Three lower bounds compared for a linear rotor in an axial field

(a) A linear rotor has H = L² + V with V = 2 cos θ + 2 cos²θ − (1/4) cos³θ, in units of its rotational constant. E₀ is its lowest energy. Bound E₀ by a solvable potential, by a factorization and by Temple's inequality.
(b) As in (a), with V = 4 cos θ + 2 cos²θ − (1/4) cos³θ.

Bounds are rounded outwards (lower ones down, upper ones up), and energy variances are rounded up. Gaps, percentages and ratios of misses come from the rounded numbers as printed.

(a) The ground state has no node, so work among functions of θ alone. Here ∇²ψ = ψ″ + ψ′ cot θ, with weight sin θ. With c = cos θ ∈ [−1, 1], V = −c³/4 + 2c² + 2c.

Without V, level n is n(n + 1). Since
  V + 1/2 = −c³/4 + 2c² + 2c + 1/2 = (c + 1/2)²(63/32 − c/4) + (9/32)(c + 1/6)² ≥ 0
min–max gives E₀ ≥ −1/2.

For real W(θ), integrating ‖ψ′ + Wψ‖² by parts gives H = A†A + U, with A = d/dθ + W and U = V + div W − W², where div W = W′ + W cot θ. As A†A ≥ 0, E₀ ≥ inf U, and a number lies under U if the difference can be written with no negative term. With W = (bc + a) sin θ, U = b²c⁴ + (2ab − 1/4)c³ + (a² − b² + 3b + 2)c² + (−2ab + 2a + 2)c − a² − b, and inf U is largest near a = −0.628 and b = −0.627. For W = (−5c/8 − 5/8) sin θ,
  div W = −15c²/8 − 5c/4 + 5/8 and W² = −25c⁴/64 − 25c³/32 + 25c/32 + 25/64
  U = 25c⁴/64 + 17c³/32 + c²/8 − c/32 + 15/64
  U − 9/40 = 25c⁴/64 + 17c³/32 + c²/8 − c/32 + 3/320 = (25/64)(c² + 17c/25 − 1/10)² + (9/400)(c + 35/72)² + 7/46080 ≥ 0
so E₀ ≥ 9/40 = 0.225.

Let E₁ be the next level in this sector. Without V, level n is n(n + 1). Since
  V + 1/2 = −c³/4 + 2c² + 2c + 1/2 = (c + 1/2)²(63/32 − c/4) + (9/32)(c + 1/6)² ≥ 0
min–max gives E₁ ≥ 2 − 1/2 = 3/2. If E₁ ≥ ρ, then (H − E₀)(H − ρ) ≥ 0, so a state of mean energy η < ρ and variance σ² gives Temple's bounds η − σ²/(ρ − η) ≤ E₀ ≤ η.

For ψ = 1 − 2c/3, Hψ = c⁴/6 − 19c³/12 + 2c²/3 + 2c/3. Averaging over the normalized measure, ⟨cⁿ⁺²⟩/⟨cⁿ⟩ = (n + 1)/(n + 3) and odd moments vanish, so ⟨c²⟩ = 1/3, ⟨c⁴⟩ = 1/5, ⟨c⁶⟩ = 1/7 and ⟨c⁸⟩ = 1/9. Then
  ‖ψ‖² = ⟨4c²/9 − 4c/3 + 1⟩ = 4/27 + 1 = 31/27
  (ψ, Hψ) = ⟨−c⁵/9 + 11c⁴/9 − 73c³/36 + 2c²/9 + 2c/3⟩ = 11/45 + 2/27 = 43/135
  ‖Hψ‖² = ⟨c⁸/36 − 19c⁷/36 + 131c⁶/48 − 17c⁵/9 − 5c⁴/3 + 8c³/9 + 4c²/9⟩ = 1/324 + 131/336 − 1/3 + 4/27 = 1885/9072
so η = (43/135)/(31/27) = 43/155 and σ² = (1885/9072)/(31/27) − (43/155)² < 0.105. Thus E₀ ≥ 43/155 − 0.105/(3/2 − 43/155) > 0.191.

So 0.225 ≤ E₀ ≤ 0.278, a gap of 7.2% of the zero-point energy (0.735). Numerically (uncertified) E₀ ≈ 0.2625. On the same scale the lower bounds −0.500, 0.225 and 0.191 miss it by 104%, 5.1% and 9.7%, and the upper by 2.1%. Here the factorization comes 0.0715/0.0375 ≈ 1.9 times closer than Temple's inequality.

(b) With c = cos θ ∈ [−1, 1], V = −c³/4 + 2c² + 4c.

Without V, level n is n(n + 1). Since
  V + 11/6 = −c³/4 + 2c² + 4c + 11/6 = (c + 2/3)²(1/3 − c/4) + 2(c + 11/12)² + 1/216 ≥ 0
min–max gives E₀ ≥ −11/6.

With W = (bc + a) sin θ, U = b²c⁴ + (2ab − 1/4)c³ + (a² − b² + 3b + 2)c² + (−2ab + 2a + 4)c − a² − b, and inf U is largest near a = −1.13 and b = −0.609. For W = (−3c/5 − 9/8) sin θ,
  div W = −9c²/5 − 9c/4 + 3/5 and W² = −9c⁴/25 − 27c³/20 − 1449c²/1600 + 27c/20 + 81/64
  U = 9c⁴/25 + 11c³/10 + 1769c²/1600 + 2c/5 − 213/320
  U + 18/25 = (9/25)(c² + 55c/36 + 1/3)² + (73/2880)(c + 48/73)² + 399/116800 ≥ 0
so E₀ ≥ −18/25 = −0.72.

Without V, level n is n(n + 1). Since
  V + 11/6 = −c³/4 + 2c² + 4c + 11/6 = (c + 2/3)²(1/3 − c/4) + 2(c + 11/12)² + 1/216 ≥ 0
min–max gives E₁ ≥ 2 − 11/6 = 1/6.

For ψ = 1 − 6c/5 + 2c²/5, (H + 1)ψ = −c⁵/10 + 11c⁴/10 − 21c³/20 + 2c/5 + 1/5. Averaging over the normalized measure, ⟨cⁿ⁺²⟩/⟨cⁿ⟩ = (n + 1)/(n + 3) and odd moments vanish, so ⟨c²⟩ = 1/3, ⟨c⁴⟩ = 1/5, ⟨c⁶⟩ = 1/7, ⟨c⁸⟩ = 1/9 and ⟨c¹⁰⟩ = 1/11. Then
  ‖ψ‖² = ⟨4c⁴/25 − 24c³/25 + 56c²/25 − 12c/5 + 1⟩ = 4/125 + 56/75 + 1 = 667/375
  (ψ, (H + 1)ψ) = ⟨−c⁷/25 + 14c⁶/25 − 46c⁵/25 + 59c⁴/25 − 89c³/100 − 2c²/5 + 4c/25 + 1/5⟩ = 2/25 + 59/125 − 2/15 + 1/5 = 232/375
  ‖(H + 1)ψ‖² = ⟨c¹⁰/100 − 11c⁹/50 + 71c⁸/50 − 231c⁷/100 + 409c⁶/400 + 21c⁵/25 − 2c⁴/5 − 21c³/50 + 4c²/25 + 4c/25 + 1/25⟩ = 1/1100 + 71/450 + 409/2800 − 2/25 + 4/75 + 1/25 = 3527/11088
so η = −1 + (232/375)/(667/375) = −15/23 and σ² = (3527/11088)/(667/375) − (8/23)² < 0.0579. Thus E₀ ≥ −15/23 − 0.0579/(1/6 + 15/23) > −0.723.

So −0.720 ≤ E₀ ≤ −0.652, a gap of 6.0% of the zero-point energy (1.14). Numerically (uncertified) E₀ ≈ −0.6591. On the same scale the lower bounds −1.834, −0.720 and −0.723 miss it by 103%, 5.3% and 5.6%, and the upper by 0.62%.